Two-electron density-matrix bounds for HBeBe, (5e, 9o)

The model geometry is linear, with these bond lengths in Å: Be1–Be2 2.16; Be2–H 1.35. H is the Coulomb Hamiltonian of 5 electrons in the 9 natural orbitals of a ²A₁ CASSCF/6-31G solution, with 2 inner orbitals (2 a₁) kept full. This finite model is defined by its integrals in double precision, and its lower bounds say nothing about the continuum.

Orbitals (C2v labels; main atomic weights):
1 (a₁): σ(Be2–H); H 1s 70%, Be2 2s 20%
2 (a₁): σ(Be1–Be2); Be1 2s 51%, Be2 2s 32%
3 (a₁): nonbonding σ; Be1 2s 40%, Be1 2p 39%
4 (b₁), 5 (b₂): π(Be1–Be2); Be1 2p 80%, Be2 2p 19%
6 (a₁): σ*(Be1–Be2, Be2–H); Be2 2s 34%, Be1 2p 33%, H 1s 21%
7 (a₁): σ*(Be1–Be2, Be2–H); Be2 2p 69%, Be1 2p 20%
8 (b₁), 9 (b₂): π*(Be1–Be2); Be2 2p 80%, Be1 2p 19%

The determinant Φ with occupations |221000000⟩ and unpaired spins up lies at −29.7524 hartree. E is H's lowest doublet eigenvalue, in millihartree (mEh) from there, and −E will be called the correlation energy. How closely does each positivity condition bound E, and what does it forbid?

Energy bounds are rounded outwards (lower ones down, upper ones up). The gaps and percentages that follow come from the printed numbers, and are rounded down where marked ≥.

⟨H⟩ is linear in the one- and two-electron density matrices (the moments), so its minimum under conditions that every state obeys is a lower bound, here certified in interval arithmetic. The minimizing moments are called the optimum. With annihilators a, occupations n = a†a and their total N, ⟨B†B⟩ ≥ 0 for any linear combination B of monomials aa (D), a†a† (Q) or a†a (G). For aaa (T1) or a†aa (T2), the three-electron terms cancel in ⟨B†B + BB†⟩ ≥ 0. With S_z = S = 1/2, the sum rules are ⟨X(N↑ − 3)⟩ = ⟨X(N↓ − 2)⟩ = ⟨XS₊⟩ = 0 for X = 1 or a†a. They fix 3 ↑↑, 6 ↑↓ and 1 ↓↓ electron pairs, and 15, 42 and 21 hole pairs. The 1,455 distinct moments fill blocks of these sizes.
operators | A₁ | A₂ | B₁ | B₂
D, Q, ΔS_z = 0 | 33 | 8 | 20 | 20
D, Q, ΔS_z = ±1 | 12 | 4 | 10 | 10
G, ΔS_z = 0 | 66 | 16 | 40 | 40
G, ΔS_z = ±1 | 33 | 8 | 20 | 20
T1, ΔS_z = ±1/2 | 100 | 60 | 82 | 82
T1, ΔS_z = ±3/2 | 20 | 20 | 22 | 22
T2, ΔS_z = ±1/2 | 345 | 180 | 264 | 264
T2, ΔS_z = ±3/2 | 100 | 60 | 82 | 82

H couples Φ by V = 54 mEh to a function with occupations |201200000⟩ that lies Δ = 486 above it, so those two alone reach about Δ/2 − √(V² + Δ²/4) = −5.9. Full CI (510 ²A₁ functions) gives a state Ψ with the leading weights |221000000⟩ 0.933, |201200000⟩ 0.011, |201020000⟩ 0.011, |021002000⟩ 0.0046, |210100010⟩ 0.0039, |210010001⟩ 0.0039 and occupations 1.971, 1.917, 0.983, 0.036, 0.036, 0.023, 0.013, 0.011, 0.011. Ψ proves E ≤ −46.9180 and is numerically exact, so a lower bound's gap to that is its own slack. Among cheaper upper bounds, CISD (96 functions) gives −45.00, CISDT (276 functions) gives −45.83 and CISDTQ (456 functions) gives −46.896, with excitations counted by orbital occupations.

In the ladder, Pauli caps each spin orbital at one electron. An eigenvalue is the least value of a condition's mean square over B with coefficients of norm 1, and the last column has those below −10⁻⁵ of the next two conditions, at each optimum.
conditions | E ≥ | gap | gap over −E | seconds | eigenvalues
D | −1102 | 1055.082 | 2249% | 2.9 | Q −1.5, G −3.8
D+Pauli | −770 | 723.082 | 1541% | 2.1 | Q −1.0, G −2.4
DQ | −238.1 | 191.182 | 407% | 2.2 | G −0.69, T1 −0.26
DG | −53.44 | 6.522 | 14% | 3.3 | Q −0.014, T1 −0.015
DQG | −52.38 | 5.462 | 12% | 3.7 | T1 −0.0052, T2 −0.015
DQG+T1 | −51.53 | 4.612 | 9.8% | 7.2 | T2 −0.0096
DQG+T2 | −47.0428 | 0.1248 | 0.27% | 49 | T1 −0.00010
DQG+T1+T2 | −47.0290 | 0.1110 | 0.24% | 58 | –

D alone lets orbital 1 [σ(Be2–H)] hold 2.42 electrons, and Pauli closes 31% of the D gap.

The D+Pauli optimum violates Q, for example on orbital 1 [σ(Be2–H)]. For B = a†₁↑a†₁↓, B†B = (1−n₁↑)(1−n₁↓) = 1 − n₁↑ − n₁↓ + n₁↑n₁↓ has the mean 0.011 in Ψ, but −0.927 in that optimum. In all, Q closes 74% of the D+Pauli gap. Imposing this inequality alone gives E ≥ −442, or 62% of the gain from Q.

The DQ optimum violates G, for example on orbitals 1 [σ(Be2–H)] and 2 [σ(Be1–Be2)]. For B = a†₁↑a₂↓, B†B = (1−n₁↑)n₂↓ = n₂↓ − n₁↑n₂↓ has the mean 0.011 in Ψ, but −0.182 in that optimum. In all, G closes 97% of the DQ gap. Imposing this inequality alone gives E ≥ −236.4, or 0.9% of the gain from G. All of G on these 2 orbitals gives E ≥ −232.5, or 3.0% of that gain.

The DG optimum violates Q, for example on orbitals 1 [σ(Be2–H)], 6 [σ*(Be1–Be2, Be2–H)] and 8, 9 [π*(Be1–Be2)]. Take B₁ = a†₉↑a†₉↓, B₂ = a†₈↑a†₈↓, B₃ = a†₆↑a†₆↓ and B₄ = a†₁↑a†₁↓.
rounded mean of | Ψ | DG
B₁†B₁ = (1−n₉↑)(1−n₉↓) = 1 − n₉↑ − n₉↓ + n₉↑n₉↓ | 0.99169 | 0.98725
B₂†B₂ = (1−n₈↑)(1−n₈↓) = 1 − n₈↑ − n₈↓ + n₈↑n₈↓ | 0.99169 | 0.98725
B₃†B₃ = (1−n₆↑)(1−n₆↓) = 1 − n₆↑ − n₆↓ + n₆↑n₆↓ | 0.98335 | 0.98185
B₄†B₄ = (1−n₁↑)(1−n₁↓) = 1 − n₁↑ − n₁↓ + n₁↑n₁↓ | 0.01106 | 0.00991
B₁†B₂ = a₉↓a₉↑a†₈↑a†₈↓ = a†₈↑a†₈↓a₉↓a₉↑ | 0.00237 | 0.00458
B₁†B₃ = a₉↓a₉↑a†₆↑a†₆↓ = a†₆↑a†₆↓a₉↓a₉↑ | 0.00170 | 0.00427
B₁†B₄ = a₉↓a₉↑a†₁↑a†₁↓ = a†₁↑a†₁↓a₉↓a₉↑ | −0.02464 | −0.04622
B₂†B₃ = a₈↓a₈↑a†₆↑a†₆↓ = a†₆↑a†₆↓a₈↓a₈↑ | 0.00170 | 0.00427
B₂†B₄ = a₈↓a₈↑a†₁↑a†₁↓ = a†₁↑a†₁↓a₈↓a₈↑ | −0.02464 | −0.04622
B₃†B₄ = a₆↓a₆↑a†₁↑a†₁↓ = a†₁↑a†₁↓a₆↓a₆↑ | −0.06854 | −0.07496
For B = 2B₁ + 2B₂ + 3B₃ + 41B₄, the last column gives ⟨B†B⟩ = 4×0.98725 + 4×0.98725 + 9×0.98185 + 1681×0.00991 + 8×0.00458 + 12×0.00427 − 164×0.04622 + 12×0.00427 − 164×0.04622 − 246×0.07496 = −0.06784, against 10.49253 in Ψ. In all, Q closes 16% of the DG gap. Imposing this 4×4 block alone gains next to nothing. All of Q on these 4 orbitals gains next to nothing.

The DQG optimum violates T1, for example on orbitals 1 [σ(Be2–H)], 3 [nonbonding σ] and 6, 7 [σ*(Be1–Be2, Be2–H)]. Take B₁ = a₇↑a₃↑a₁↑ and B₂ = a₆↑a₃↑a₁↑ (braces are anticommutators).
rounded mean of | Ψ | DQG
{B₁†, B₁} = n₁↑n₃↑n₇↑ + (1−n₁↑)(1−n₃↑)(1−n₇↑) = 1 − n₁↑ − n₃↑ − n₇↑ + n₁↑n₃↑ + n₁↑n₇↑ + n₃↑n₇↑ | 0.0031 | 0.0038
{B₂†, B₂} = n₁↑n₃↑n₆↑ + (1−n₁↑)(1−n₃↑)(1−n₆↑) | 0.0030 | 0.0010
{B₁†, B₂} = [n₁↑n₃↑ − (1−n₁↑)(1−n₃↑)]a†₇↑a₆↑ = −(1 − n₁↑ − n₃↑)a†₇↑a₆↑ | −0.0028 | −0.0031
In the last column the cross term's size exceeds the Cauchy–Schwarz limit √(0.0038×0.0010) = 0.0019. For B = B₁ + B₂, ⟨B†B + BB†⟩ = 0.0038 + 0.0010 − 2×0.0031 = −0.0014, against 0.0005 in Ψ. In all, T1 closes 16% of the DQG gap. Imposing this 2×2 block alone gains next to nothing. All of T1 on these 4 orbitals gains next to nothing.

The DQG optimum violates T2, for example on orbitals 3 [nonbonding σ], 4 [π(Be1–Be2)] and 8 [π*(Be1–Be2)]. Take B₁ = a†₄↓a₄↑a₃↑ and B₂ = a†₈↓a₈↑a₃↑.
rounded mean of | Ψ | DQG
{B₁†, B₁} = n₃↑n₄↑(1−n₄↓) + (1−n₃↑)(1−n₄↑)n₄↓ = n₄↓ + n₃↑n₄↑ − n₃↑n₄↓ − n₄↑n₄↓ | 0.0035 | 0.0029
{B₂†, B₂} = n₃↑n₈↑(1−n₈↓) + (1−n₃↑)(1−n₈↑)n₈↓ | 0.0022 | 0.0014
{B₁†, B₂} = [n₃↑ + (1−n₃↑)]a†₄↑a†₈↓a₈↑a₄↓ = a†₄↑a†₈↓a₈↑a₄↓ | −0.0026 | −0.0031
In the last column the cross term's size exceeds the Cauchy–Schwarz limit √(0.0029×0.0014) = 0.0020. For B = B₁ + B₂, ⟨B†B + BB†⟩ = 0.0029 + 0.0014 − 2×0.0031 = −0.0019, against 0.0005 in Ψ. In all, T2 closes 98% of the DQG gap. Imposing this 2×2 block alone gains next to nothing. All of T2 on these 3 orbitals gains next to nothing.

The DQG+T1 optimum violates T2, for example on orbitals 1 [σ(Be2–H)], 2 [σ(Be1–Be2)] and 6, 7 [σ*(Be1–Be2, Be2–H)]. Take B₁ = a†₂↓a₇↑a₁↑ and B₂ = a†₂↓a₆↑a₁↑.
rounded mean of | Ψ | DQG+T1
{B₁†, B₁} = n₁↑(1−n₂↓)n₇↑ + (1−n₁↑)n₂↓(1−n₇↑) = n₂↓ − n₁↑n₂↓ + n₁↑n₇↑ − n₂↓n₇↑ | 0.0128 | 0.0080
{B₂†, B₂} = n₁↑(1−n₂↓)n₆↑ + (1−n₁↑)n₂↓(1−n₆↑) | 0.0091 | 0.0046
{B₁†, B₂} = [n₁↑(1−n₂↓) − (1−n₁↑)n₂↓]a†₇↑a₆↑ = (n₁↑ − n₂↓)a†₇↑a₆↑ | −0.0086 | −0.0078
In the last column the cross term's size exceeds the Cauchy–Schwarz limit √(0.0080×0.0046) = 0.0061. For B = B₁ + B₂, ⟨B†B + BB†⟩ = 0.0080 + 0.0046 − 2×0.0078 = −0.0030, against 0.0047 in Ψ. In all, T2 closes 98% of the DQG+T1 gap. Imposing this 2×2 block alone gives E ≥ −51.50, or 0.7% of the gain from T2. All of T2 on these 4 orbitals gives E ≥ −51.20, or 7.3% of that gain.

The optima's moments, here and above, are uncertified. In this selection, n with no arrow counts both spins.
rounded mean of | Ψ | DQG+T1+T2 | DQG+T1 | DQG | DQ
n₁ | 1.971 | 1.970 | 1.963 | 1.960 | 1.518
n₂ | 1.917 | 1.916 | 1.902 | 1.902 | 1.431
n₃ | 0.983 | 0.982 | 0.969 | 0.969 | 0.607
n₄, n₅ | 0.036 | 0.036 | 0.047 | 0.047 | 0.383
n₆ | 0.023 | 0.023 | 0.026 | 0.027 | 0.147
n₇ | 0.013 | 0.013 | 0.014 | 0.014 | 0.029
n₈, n₉ | 0.011 | 0.011 | 0.016 | 0.017 | 0.251
a†₄↑a†₄↓a₂↓a₂↑ | −0.101 | −0.101 | −0.109 | −0.113 | −0.204
a†₆↑a†₆↓a₁↓a₁↑ | −0.069 | −0.069 | −0.072 | −0.075 | −0.067
a†₆↑a†₆↓a₂↓a₂↑ | −0.034 | −0.034 | −0.042 | −0.043 | −0.058

So −47.0290 ≤ E ≤ −46.9180. CISD provably holds at least 45.00/52.38 ≥ 85.9% of the correlation energy by DQG, and 45.00/47.0290 ≥ 95.6% by DQG+T1+T2.